A two-dimensional donor in a lens-shaped cavity

Hard parabolas keep an electron to r + z < 3 and r − z < 3, with H = −½∇² − 1/r, in effective atomic units. Enclose E, the lowest level that is even in y, in the continuum (y, z) plane.

Bounds are rounded outwards (lower ones down, upper ones up), as are the least and greatest ratios before they are added. Gaps come from the printed numbers.

The cavity runs from z = −1.5 to 1.5, so the free atom gives E ≥ −2. The disc of radius 1.5 about the nucleus fits inside, so a local-energy bound in it gives E ≤ −1.892. The disc of radius 3 contains the cavity, so a local-energy bound in it gives E ≥ −2.000.

With ξ = r + z, η = r − z and ψ = f(ξ)g(η), r(H − ε)ψ/ψ = α(ξ) + β(η) − 1, where
  αf = −ξf″ − ½f′ − ½εξf,
  βg = −ηg″ − ½g′ − ½εηg.
For positive f and g that vanish at the wall, min α + min β ≥ 1 proves E ≥ ε, and max α + max β ≤ 1 proves E ≤ ε, since (H − ε)ψ/ψ then has one sign (Barta). Put ξ = 3t in f and η = 3t in g, with derivatives in t from now on. When a quotient's numerator and denominator are expanded in t^j(1 − t)^(n − j), it is a weighted mean of the ratios of their coefficients.

At ε = −2.4:
  6αf = −2t f″ − f′ + 21.6t f, and a finite α needs f″(1) = −½f′(1),
  f = (1 − t)(16 − 31t + 30t² − 14t³ + 3t⁴) = 16 − 47t + 61t² − 44t³ + 17t⁴ − 3t⁵,
  α = (47 + 26.6t − 328.6t² + 513t³ − 302.4t⁴ + 64.8t⁵)/[6(16 − 31t + 30t² − 14t³ + 3t⁴)],
  with ratios 47/96 ≈ 0.4896, 261.6/294 ≈ 0.8898, 247.8/396 ≈ 0.6258, 156.8/300 ≈ 0.5227, 79.2/126 ≈ 0.6286, 20.4/24 ≈ 0.8500.
  6βg = −2t g″ − g′ + 21.6t g, and a finite β needs g″(1) = −½g′(1),
  g = (1 − t)(17 − 36t + 40t² − 23t³ + 5t⁴ + 2t⁵ − t⁶) = 17 − 53t + 76t² − 63t³ + 28t⁴ − 3t⁵ − 3t⁶ + t⁷,
  β = (53 − 35.8t − 235.6t² + 622t³ − 603.8t⁴ + 199t⁵ + 43.2t⁶ − 21.6t⁷)/[6(17 − 36t + 40t² − 23t³ + 5t⁴ + 2t⁵ − t⁶)],
  with ratios 53/102 ≈ 0.5196, 335.2/498 ≈ 0.6731, 662.6/1086 ≈ 0.6101, 762/1392 ≈ 0.5474, 667.2/1128 ≈ 0.5915, 339.6/576 ≈ 0.5896, 96/174 ≈ 0.5517, 20.4/24 ≈ 0.8500.
Since 0.489 + 0.519 > 1, E ≥ −2.4.

At ε = −1.5:
  12αf = −4t f″ − 2f′ + 27t f,
  f = (1 − t)(12 − 20t + 19t² − 9t³ + 2t⁴) = 12 − 32t + 39t² − 28t³ + 11t⁴ − 2t⁵,
  α = (64 − 80t − 104t² + 333t³ − 243t⁴ + 54t⁵)/[12(12 − 20t + 19t² − 9t³ + 2t⁴)],
  with ratios 64/144 ≈ 0.444, 240/480 ≈ 0.500, 216/708 ≈ 0.305, 181/576 ≈ 0.314, 111/252 ≈ 0.440, 24/48 ≈ 0.500.
  βg = −(1/3)t g″ − (1/6)g′ + 2.25t g,
  g = (1 − t)(12 − 20t + 20t² − 11t³ + 3t⁴) = 12 − 32t + 40t² − 31t³ + 14t⁴ − 3t⁵,
  β = (16/3 − (23/3)t − (13/6)t² + 22.5t³ − 24.75t⁴ + 6.75t⁵)/(12 − 20t + 20t² − 11t³ + 3t⁴),
  with ratios (16/3)/12 ≈ 0.444, 19/40 ≈ 0.475, 20.5/60 ≈ 0.342, (70/3)/49 ≈ 0.476, 9.75/21 ≈ 0.464, 0/4 ≈ 0.000.
Since 0.50 + 0.48 < 1, E ≤ −1.5.

Polynomials fitted to flatten α and β do better, and are checked exactly. Numerical solutions guide the fits and each ε. The ranges are taken at ε ≈ E, and gaps are relative to the free level's binding 2. Degrees 2, 3 and 4 gave no enclosure.
degree | range of α | range of β | lower | upper | relative gap | seconds
6 | 0.0083 | 0.0083 | −1.987 | −1.909 | 0.039 | 0.1
8 | 1.2e-4 | 1.2e-4 | −1.9482 | −1.9471 | 5.5e-4 | 0.1
11 | 6.5e-8 | 6.5e-8 | −1.94763501 | −1.94763445 | 2.8e-7 | 0.2
α and β approach the separation constants 0.5000 and 0.5000 (uncertified).

Varying the limit on r + z:
limit on r + z | lower | upper
2.1 | −1.8329 | −1.8328
2.7 | −1.9279 | −1.9278
3 | −1.9477 | −1.9476
4.2 | −1.9716 | −1.9715